Casimir bounds for Fe₁₄ as a 14-site fragment of the honeycomb lattice

All 14 sites are Fe³⁺ (s = 5/2). H = Σ J Sᵢ·Sⱼ over 15 bonds (model values, cm⁻¹):
J = 20 on 1–2, 1–5, 2–6, 3–7, 4–5, 4–9, 5–10, 6–7, 6–11, 8–9, 8–12, 9–13, 10–11, 10–14, 13–14
Bound E₀, the lowest of its 7.8×10¹⁰ energies, by splitting H into solvable pieces.

Bounds are rounded outwards (lower ones down, upper ones up). Gaps, the slack and its shares come from the printed numbers.

If H is a sum of pieces, E₀ is at least the sum of their lowest eigenvalues. S(A) sums the spins on the sites A, so S(A)² = Σ s(s+1) + 2Σ Sᵢ·Sⱼ. Two such spins of sizes a and b, coupled to c (written a ⊗ b → c), have S(A)·S(B) = [c(c+1) − a(a+1) − b(b+1)]/2. Images are under (1 14)(2 13)(3 12)(4 11)(5 10)(6 9)(7 8).

Minimizing each bond, E₀ ≥ −15×20×(5/2)×(5/2 + 1) = −2625. That would need S₅·S(1,4,10) = −3×8.75 = −26.25, below its minimum −21.25.

A star is a site with some of its neighbours. A linear program shares the couplings among stars:
  10 S₅·S(1,4,10) ≥ −10×(5/2)×(15/2 + 1) = −212.5; likewise S₁₀·S(5,11,14)
  10 S₁·S(2,5) ≥ −10×(5/2)×(5 + 1) = −150; likewise S₁₄·S(10,13)
  10 S₂·S(1,6) ≥ −10×(5/2)×(5 + 1) = −150; likewise S₁₃·S(9,14)
  10 S₄·S(5,9) ≥ −10×(5/2)×(5 + 1) = −150; likewise S₁₁·S(6,10)
  10 S₆·S(2,11) ≥ −10×(5/2)×(5 + 1) = −150; likewise S₉·S(4,13)
  20 S₇·S(3,6) ≥ −20×(5/2)×(5 + 1) = −300; likewise S₈·S(9,12)
Pairs in several pieces get their full J: 2×10 = 20 on 1–2, 1–5, 2–6, 4–5, 4–9, 5–10 (and pairs equivalent by symmetry). So E₀ ≥ −2×212.5 − 2×150 − 2×150 − 2×150 − 2×150 − 2×300 = −2225.

Any state's mean energy bounds E₀ from above. A collinear state with 2, 5, 7, 9, 11, 12, 14 down satisfies every bond and gives −15×125 = −1875. In a coupled state Sᵢ acts as gᵢS(A) (projection theorem), with g = 1 at first. Joining A to B adds the energy K times the product S(A)·S(B), where K = Σ J gᵢgⱼ over the bonds between them:
  Align S(1,4,10) to 15/2: g = 1/3.
  Align S(2,11) to 5: g = 1/2.
  Align S(3,6) to 5: g = 1/2.
  Align S(9,12) to 5: g = 1/2.
  S₈ with S(9,12), 5/2 ⊗ 5 → 5/2: product (8.75 − 8.75 − 30)/2 = −15, K = 2×20×(1/2) = 20, energy −300; g scales by (8.75 − 15)/8.75 = −5/7 and 12/7.
  S(8,9,12) with S₁₄, 5/2 ⊗ 5/2 → 5: product (30 − 8.75 − 8.75)/2 = 6.25, K = 0, energy 0; g scales by 1/2 and 1/2.
  S(3,6) with S₇, 5 ⊗ 5/2 → 5/2: product (8.75 − 30 − 8.75)/2 = −15, K = 2×20×(1/2) = 20, energy −300; g scales by (30 − 15)/8.75 = 12/7 and −5/7.
  S(8,9,12,14) with S₁₃, 5 ⊗ 5/2 → 5/2: product (8.75 − 30 − 8.75)/2 = −15, K = 20×(3/7) + 20×(1/2) = 130/7, energy −1950/7; g scales by (30 − 15)/8.75 = 12/7 and −5/7.
  S(1,4,10) with S₅, 15/2 ⊗ 5/2 → 5: product (30 − 63.75 − 8.75)/2 = −21.25, K = 3×20×(1/3) = 20, energy −425; g scales by (63.75 − 21.25)/30 = 17/12 and −5/12.
  S(2,11) with S(3,6,7), 5 ⊗ 5/2 → 5/2: product (8.75 − 30 − 8.75)/2 = −15, K = 2×20×(1/2)×(6/7) = 120/7, energy −1800/7; g scales by (30 − 15)/8.75 = 12/7 and −5/7.
  S(2,3,6,7,11) with S(8,9,12,13,14), 5/2 ⊗ 5/2 → 5: product (30 − 8.75 − 8.75)/2 = 6.25, K = 0, energy 0; g scales by 1/2 and 1/2.
  S(1,4,5,10) with S(2,3,6,7,8,9,11,12,13,14), 5 ⊗ 5 → 0: product (0 − 30 − 30)/2 = −30, K = 3×20×(3/7)×(17/36) + 20×(18/49)×(17/36) = 765/49, energy −22950/49.
So E₀ ≤ −2×300 − 1950/7 − 425 − 1800/7 − 22950/49 = −99425/49, with S = 0.

method | certified E₀ | relative gap to −2123.6
15 bonds | ≥ −2625.0 | 24%
+ 24 stars | ≥ −2225.0 | 4.8%
+ mixtures of S(A)², S(B)², S(A)·S(B) on pairs, ≤ 6 connected sites, stars or bicliques (0.8 s) | ≥ −2225.0 | 4.8%
SDP, ⟨O†O⟩ ≥ 0 for O linear in the spins (49 moments, <0.1 s) | ≥ −2625.1 | 24%
SDP, O quadratic (2177 moments, 6 s) | ≥ −2129.1 | 0.26%
collinear | ≤ −1875.0 | 12%
coupled | ≤ −2029.0 | 4.5%
matrix-product state (80 multiplets kept, S = 0, 3 s) | ≤ −2123.6 | 0

Uncertified ⟨Sᵢ·Sⱼ⟩, averaged over images, in the matrix-product state (coupled state in brackets): −7.39 (−6.79) on 1–2, −6.91 (−6.58) on 1–5, −6.90 (−6.43) on 2–6, −7.91 (−7.50) on 3–7, −7.00 (−6.58) on 4–5, −6.99 (−5.82) on 4–9, −6.65 (−7.08) on 5–10, −6.66 (−7.50) on 6–7. The last split's slack, −2123.6 + 2225 = 101.4, divides among its pieces by how far their means in that state (from unrounded correlations) exceed their minima:
piece | mean | minimum | share with images
10 S₆·S(2,11) | −139 | −150 | 22%
10 S₄·S(5,9) | −140 | −150 | 20%
20 S₇·S(3,6) | −291.3 | −300 | 17%
10 S₂·S(1,6) | −143.0 | −150 | 14%
10 S₅·S(1,4,10) | −205.6 | −212.5 | 14%
10 S₁·S(2,5) | −143.1 | −150 | 14%
Rounding makes the shares total 101%.